H₅⁴⁺ as an irregular planar cluster: a lower bound from the local energy of a combination of Slater functions

An electron moves around these fixed nuclei, with positions (x, y, z) in bohr:
  1: charge 1 at (−0.1, 2, 0)
  2: charge 1 at (−2.8, −2.3, 0)
  3: charge 1 at (2.6, −2.1, 0)
  4: charge 1 at (−3.6, 1.3, 0)
  5: charge 1 at (3.9, 1, 0)
E is the ground-state energy. In atomic units, without the constant repulsion between the nuclei, H = −∇²/2 + V, where V is the sum over the nuclei of −(charge)/(distance from the nucleus). Write Δ for ∇².
A variational calculation with many Gaussians gives E ≈ −1.4790 (computed). The task is to prove a lower bound without a basis set.

Terms that are alike share a coefficient, and are written as sums:
  Σ is over all the nuclei
  Σ_F is over nucleus 5
  Σ_K is over the pair (3, 5), 3.4 apart
  Σ_L is over the pair (1, 4), 3.6 apart
  Σ_M is over the pair (2, 4), 3.7 apart
  Σ_N is over the pair (1, 5), 4.1 apart
  Σ_O is over the pair (1, 3), 4.9 apart
  Σ_P is over the pair (1, 2), 5.1 apart
  Σ_T is over the triple (1, 2, 4)
  Σ_U is over the triple (1, 3, 5)
Inside a sum, a, b and d are the electron's distances from the first, second and third nucleus. So |∇a| = 1 and Δa = 2/a, and c = ∇a·∇b is the cosine of the angle between the directions to the two nuclei. Also r² = x² + y² + z².

For a positive function P, which may have cusps but no kink across a surface, the local energy of φ = P is
  W = Hφ/φ = V − ΔP/(2P).
For any state ψ, integration by parts gives ⟨ψ|H − W|ψ⟩ = ∫|∇ψ − ψ∇φ/φ|²/2 ≥ 0, so E ≥ inf W (Barta's inequality). If P is a linear combination of fixed functions, W ≥ a given bound is one linear constraint on the coefficients for each point, so the best bound comes from linear programs, and needs no integrals. Only a few constraints are active. Adding a multiple of f to P changes W at the rate ((V − W)f − Δf/2)/P. The sum of these rates, weighted by the active constraints' Lagrange multipliers, is the rate at which the best bound starts to change, so it gives the coefficient's sign. The exception is an f that outgrows P far away, as a negative coefficient would then make P negative. Limits are for ε → 0⁺. Where W diverges, the constraint is that its leading coefficient is not negative, and the rates are those of that coefficient. The rates use the printed coefficients. Multipliers and optimized values are only computed. The multipliers add up to 1, apart from those where W diverges, and negligible ones are left out. “Proved” means that P > 0 and W ≥ the bound were verified for all configurations by interval arithmetic on boxes, with 1/r as a coordinate far away, and with each pole bounded through its coefficient. Proved bounds are rounded down, and the gaps and their percentages come from the bounds and E as printed.

Far away, W tends to −k²/2 if P falls off as exp(−kr), so the bound can only approach E if k ≤ √(−2E) ≈ 1.72. Start with equal orbitals on all the nuclei, P = Σ(exp(−1.5a)). At a nucleus, W has a pole with coefficient 1.5/P minus the charge. For one nucleus of each kind:
  nucleus 1: P ≈ 1.008, coefficient 0.488
  nucleus 2: P ≈ 1.005, coefficient 0.493
  nucleus 3: P ≈ 1.007, coefficient 0.490
  nucleus 4: P ≈ 1.009, coefficient 0.487
  nucleus 5: P ≈ 1.009, coefficient 0.487
No pole is negative, and E ≥ −2.13 is proved, which leaves a gap of 0.65 to the computed E. W is lowest at (−1.4, −0.1, 0), 2.5 from nucleus 1, which is constraint (1).

Each new term comes from a scan of simple ones, with exponents and constants sized from the variational calculation. Every candidate in turn is added, with all the coefficients roughly optimized, and is set aside if that fails or makes them very large. One of the rest is picked by how close its bound comes to the computed E, with a penalty for a long formula. The other candidates shown are sampled afterwards, favouring those that gain, but leaving out any that beat it or nearly tie. Pairs of the candidates shown are tried too, though some may be skipped. A pair is kept only if it looks clearly better than those tried that include the term picked and have no tiny coefficient. The search also tries dropping a term that it added earlier. These tries are reported only when they are adopted.

Round 1. About 220 candidates are tried for a term βf, including these:
  f = Σ_N(ab exp(−0.75a − 0.75b)), Δf = Σ_N((2a/b + 2b/a − 3a − 3b + 2c + 1.125ab − 1.5ac − 1.5bc + 1.125abc) exp(−0.75a − 0.75b)). It outgrows P far away, so β ≥ 0.
  f = Σ_K(exp(−0.3a − 1.2b)), Δf = Σ_K((−0.6/a − 2.4/b + 0.09(17 + 8c)) exp(−0.3a − 1.2b)).
  f = Σ_P(exp(−0.3a − 1.2b)), Δf = Σ_P((−0.6/a − 2.4/b + 0.09(17 + 8c)) exp(−0.3a − 1.2b)).
  f = Σ_O((a + b)² exp(−0.75a − 0.75b)), Δf = Σ_O((4(a + b)/a − 1.5(a + b)²/a + 4(a + b)/b − 1.5(a + b)²/b + 4(1 + c) − 6(1 + c)(a + b) + 1.125(1 + c)(a + b)²) exp(−0.75a − 0.75b)). It outgrows P far away, so β ≥ 0.
  f = Σ_P((b − a) exp(−1.5b)), Δf = Σ_P((−2/a + 2/b − 6 + 3a/b − 2.25a + 2.25b + 3c) exp(−1.5b)).
With all the coefficients optimized again:
  f | rate at (1) | best β | bound
  Σ_N(ab exp(−0.75a − 0.75b)) | 0.29 | 1.9 | −2.01
  Σ_K(exp(−0.3a − 1.2b)) | −0.0013 | no gain (meaning under about 1% of what is left to gain)
  Σ_P(exp(−0.3a − 1.2b)) | 0.23 | 15 | −2.12
  Σ_O((a + b)² exp(−0.75a − 0.75b)) | 2.6 | 1.2 | −1.93
  Σ_P((b − a) exp(−1.5b)) | 0.91 | no gain
Keep Σ_O((a + b)² exp(−0.75a − 0.75b)), so that P = Σ(exp(−1.5a)) + β Σ_O((a + b)² exp(−0.75a − 0.75b)).
With β = 1, E ≥ −1.94 is proved, which leaves a gap of 0.46.

Round 2. About 220 candidates are tried for a term γf, including these:
  f = Σ_T(exp(−0.5a − 0.5b − 0.5d)).
  f = Σ_L(exp(−0.75a − 0.75b)), Δf = Σ_L((−1.5/a − 1.5/b + 1.125 + 1.125c) exp(−0.75a − 0.75b)).
  f = Σ_M((a + b)² exp(−0.75a − 0.75b)), Δf = Σ_M((4(a + b)/a − 1.5(a + b)²/a + 4(a + b)/b − 1.5(a + b)²/b + 4(1 + c) − 6(1 + c)(a + b) + 1.125(1 + c)(a + b)²) exp(−0.75a − 0.75b)).
  f = Σ_K((a + b)² exp(−0.75a − 0.75b)), Δf = Σ_K((4(a + b)/a − 1.5(a + b)²/a + 4(a + b)/b − 1.5(a + b)²/b + 4(1 + c) − 6(1 + c)(a + b) + 1.125(1 + c)(a + b)²) exp(−0.75a − 0.75b)).
With all the coefficients optimized again:
  f | best γ | bound
  Σ_T(exp(−0.5a − 0.5b − 0.5d)) | 2.8 | −1.74
  Σ_L(exp(−0.75a − 0.75b)) | 3.8 | −1.92
  Σ_M((a + b)² exp(−0.75a − 0.75b)) | 0.33 | −1.75
  Σ_K((a + b)² exp(−0.75a − 0.75b)) | no gain
Keep Σ_T(exp(−0.5a − 0.5b − 0.5d)), so that P = Σ(exp(−1.5a)) + β Σ_O((a + b)² exp(−0.75a − 0.75b)) + γ Σ_T(exp(−0.5a − 0.5b − 0.5d)).
With γ = 3 and β = 0.5, E ≥ −1.75 is proved, which leaves a gap of 0.27.
At the optimum, the active constraints are:
  (1) (3.26, 0.16, 0), 1.1 from nucleus 5: multiplier 0.99
  (2) (−2.1, 2, 0), 1.7 from nucleus 4: multiplier 0.01

Round 3. So far k = 1.5. Try other values in P = Σ(exp(−ka)) + β Σ_O((a + b)² exp(−0.5ka − 0.5kb)) + γ Σ_T(exp(−ka/3 − kb/3 − kd/3)), with k/3 rounded up to two digits, optimizing the coefficients for each:
  k = 1.2: −1.690
  k = 1.3: −1.701
  k = 1.4: −1.720
  k = 1.5: −1.743
  k = 1.6: −1.771
  k = 1.7: −1.806
Keep k = 1.2, so that P = Σ(exp(−1.2a)) + β Σ_O((a + b)² exp(−0.6a − 0.6b)) + γ Σ_T(exp(−0.4a − 0.4b − 0.4d)).
With γ = 0.7 and β = 0.15, E ≥ −1.7 is proved, which leaves a gap of 0.22.
At the optimum, the active constraints are:
  (1) (2.98, −0.02, 0), 1.4 from nucleus 5: multiplier 0.8
  (2) (0, 1.5, 0), 0.51 from nucleus 1: multiplier 0.14
  (3) (−2, 1.3, 0), 1.6 from nucleus 4: multiplier 0.06

Round 4. About 220 candidates are tried for a term δf, including these:
  f = Σ_P((a + b) exp(−0.6a − 0.6b)), Δf = Σ_P((2/a − 1.2(a + b)/a + 2/b − 1.2(a + b)/b − 2.4(1 + c) + 0.72(1 + c)(a + b)) exp(−0.6a − 0.6b)).
  f = Σ_F(a² exp(−2a)), Δf = Σ_F((6 − 12a + 4a²) exp(−2a)).
  f = Σ_N(exp(−0.6a − 0.6b)), Δf = Σ_N((−1.2/a − 1.2/b + 0.72(1 + c)) exp(−0.6a − 0.6b)).
  f = Σ_U(exp(−0.4a − 0.4b − 0.4d)).
With all the coefficients optimized again:
  f | rates at (1), (2), (3) | weighted sum | best δ | bound
  Σ_P((a + b) exp(−0.6a − 0.6b)) | −0.015, −0.11, 0.11 | −0.021 | −0.25 | −1.687
  Σ_F(a² exp(−2a)) | 0.19, −0.015, −0.00077 | 0.15 | 0.25 | −1.677
  Σ_N(exp(−0.6a − 0.6b)) | 0.022, −0.014, −0.0077 | 0.015 | 0.52 | −1.686
  Σ_U(exp(−0.4a − 0.4b − 0.4d)) | 0.062, −0.015, −0.0036 | 0.047 | 3.1 | −1.629
Keep Σ_U(exp(−0.4a − 0.4b − 0.4d)), so that P = Σ(exp(−1.2a)) + β Σ_O((a + b)² exp(−0.6a − 0.6b)) + γ Σ_T(exp(−0.4a − 0.4b − 0.4d)) + δ Σ_U(exp(−0.4a − 0.4b − 0.4d)).
With δ = 3, γ = 4 and β = 0, E ≥ −1.63 is proved, which leaves a gap of 0.15.

Round 5. The term Σ_O((a + b)² exp(−0.6a − 0.6b)) now adds little, as the others alone can reach −1.629.
Drop it, so that P = Σ(exp(−1.2a)) + γ Σ_T(exp(−0.4a − 0.4b − 0.4d)) + δ Σ_U(exp(−0.4a − 0.4b − 0.4d)).
With δ = 3 and γ = 4, E ≥ −1.63 is proved, which leaves a gap of 0.15.
At the optimum, the active constraints are:
  (1) (−0.1, 1, 0), 1.0 from nucleus 1: multiplier 0.99
  (2) (0.1, −1.5, 0), 2.6 from nucleus 3: multiplier 0.01

Round 6. About 220 candidates are tried for a term βf, including these:
  f = Σ_P(exp(−0.6a − 0.6b)), Δf = Σ_P((−1.2/a − 1.2/b + 0.72(1 + c)) exp(−0.6a − 0.6b)).
  f = Σ_L(a² exp(−1.2b)), Δf = Σ_L((6 − 2.4a²/b + 1.44a² − 4.8ac) exp(−1.2b)). It outgrows P far away, so β ≥ 0.
  f = Σ_M(exp(−1.2b)/(5 + a)), Δf = Σ_M((−2.4/(b(5 + a)) + 1.44/(5 + a) − 2/(a(5 + a)²) + 2.4c/(5 + a)² + 2/(5 + a)³) exp(−1.2b)).
  f = Σ_K(exp(−1.2b)/(5 + a)), Δf = Σ_K((−2.4/(b(5 + a)) + 1.44/(5 + a) − 2/(a(5 + a)²) + 2.4c/(5 + a)² + 2/(5 + a)³) exp(−1.2b)).
  f = Σ_P(exp(−0.6a − 0.6b)/(a + b)), Δf = Σ_P((−1.2/(a(a + b)) − 1.2/(b(a + b)) + 0.72(1 + c)/(a + b) − 2/(a(a + b)²) − 2/(b(a + b)²) + 2.4(1 + c)/(a + b)² + 4(1 + c)/(a + b)³) exp(−0.6a − 0.6b)).
With all the coefficients optimized again:
  f | rates at (1), (2) | weighted sum | best β | bound
  Σ_P(exp(−0.6a − 0.6b)) | 0.022, 0.029 | 0.022 | 2.5 | −1.598
  Σ_L(a² exp(−1.2b)) | −0.098, −0.020 | −0.097 | no gain
  Σ_M(exp(−1.2b)/(5 + a)) | −0.0024, −0.00088 | −0.0024 | −2.5 | −1.623
  Σ_K(exp(−1.2b)/(5 + a)) | −0.0015, −0.0011 | −0.0015 | −2.9 | −1.625
  Σ_P(exp(−0.6a − 0.6b)/(a + b)) | 0.0067, 0.0031 | 0.0067 | 11 | −1.601
Keep Σ_P(exp(−0.6a − 0.6b)), so that P = Σ(exp(−1.2a)) + γ Σ_T(exp(−0.4a − 0.4b − 0.4d)) + δ Σ_U(exp(−0.4a − 0.4b − 0.4d)) + β Σ_P(exp(−0.6a − 0.6b)).
With β = 2, δ = 3 and γ = 2.4, E ≥ −1.6 is proved, which leaves a gap of 0.12.

So far, P = Σ(exp(−1.2a)) + 2.4 Σ_T(exp(−0.4a − 0.4b − 0.4d)) + 3 Σ_U(exp(−0.4a − 0.4b − 0.4d)) + 2 Σ_P(exp(−0.6a − 0.6b))
gives E ≥ −1.6. The gap is 8.2% of the binding energy, −E.

The search went further. Those steps are left out, as each gained little or was not proved, but they did lead to a better bound. The best one proved is E ≥ −1.584, which leaves a gap of 0.11, and comes from
  P = Σ(exp(−1.2a)) + 3.5 Σ_T(exp(−0.4a − 0.4b − 0.4d)) + 5 Σ_U(exp(−0.4a − 0.4b − 0.4d)) + 1.9 Σ_P(exp(−0.6a − 0.6b)) + 3 Σ_P(exp(−1.2a)/(5 + b)).